Zero-energy scattering off a soft barrier

(a) In three dimensions H = −∇² + V (ħ²/2m = 1), with V = 2r² − 2r³ for r < 1 and V = 0 beyond. The regular zero-energy solution with ℓ = 0 has the radial part 1 − a/r outside. Enclose a.
(b) The regular zero-energy solution with ℓ = 1 has the radial part r(1 − a/r³) outside. The rest is as in (a).

Bounds are rounded outwards (lower ones down, upper ones up). Gaps and percentages come from the rounded numbers as printed.

(a) Write that part as f. Then f + Kf = 1, where K takes each rⁿ in Vf to (n + 3 − rⁿ⁺²)/((n + 2)(n + 3)). K is positive for the product (f, g) = ∫Vfg r²dr, and a = (1, (1 + K)⁻¹1). The Born terms are mₖ = (1, Kᵏ1).

m₀ = (1, 1) = 2/5 − 1/3 = 1/15. As K ≥ 0, a ≤ 1/15 < 0.0666667.

K1 = 1/10 − r⁴/10 + r⁵/15, so m₁ = (1, K1) = 1/25 − 1/30 − 1/45 + 1/30 − 2/165 = 14/2475. Schwinger's a ≥ 2(1, g) − (g, (1 + K)g) with constant g gives a ≥ m₀²/(m₀ + m₁) = (1/15)²/(179/2475) = 11/179 > 0.0614525.

m₂ = (K1, K1) = 1/250 − 1/300 − 1/225 + 1/150 − 2/825 + 1/650 − 1/300 + 8/3375 − 1/1800 = 1871/3861000. The same step on m₀ − a = (1, K(1 + K)⁻¹1) gives a ≤ m₀ − m₁²/(m₁ + m₂) = 1/15 − (14/2475)²/(23711/3861000) < 0.0614565.

So 0.0614525 ≤ a ≤ 0.0614565, a gap of 0.0065% of a itself. Numerically (uncertified) a ≈ 0.06145643. On the same scale the lower bound misses it by 0.0064%, and the upper bounds 0.0666667 and 0.0614565 by 8.5% and 0.00011%. The partial sums of the Born series Σ(−1)ᵏmₖ are 0.0667, 0.0610 and 0.0615.

(b) Write that part as rf. Then f + Kf = 1, where K takes each rⁿ in Vf to ((n + 5)/3 − rⁿ⁺²)/((n + 2)(n + 5)). K is positive for the product (f, g) = (1/3)∫Vfg r⁴dr, and a = (1, (1 + K)⁻¹1).

m₀ = (1, 1) = 2/21 − 1/12 = 1/84. As K ≥ 0, a ≤ 1/84 < 0.011904762.

K1 = 1/30 − r⁴/14 + r⁵/20, so m₁ = (1, K1) = 1/315 − 1/360 − 1/231 + 17/2520 − 1/390 = 1/4004. Schwinger's a ≥ 2(1, g) − (g, (1 + K)g) with constant g gives a ≥ m₀²/(m₀ + m₁) = (1/84)²/(73/6006) = 143/12264 > 0.011660143.

m₂ = (K1, K1) = 1/9450 − 1/10800 − 1/3465 + 17/37800 − 1/5850 + 1/4410 − 1/1960 + 9/23800 − 1/10800 = 89/16081065. The same step on m₀ − a = (1, K(1 + K)⁻¹1) gives a ≤ m₀ − m₁²/(m₁ + m₂) = 1/84 − (1/4004)²/(16421/64324260) < 0.011660427.

So 0.011660143 ≤ a ≤ 0.011660427, a gap of 0.0024% of a itself. Numerically (uncertified) a ≈ 0.0116604251. On the same scale the lower bound misses it by 0.0024%, and the upper bounds 0.011904762 and 0.011660427 by 2.1% and under 0.001%. The partial sums of the Born series Σ(−1)ᵏmₖ are 0.0119, 0.0117 and 0.0117.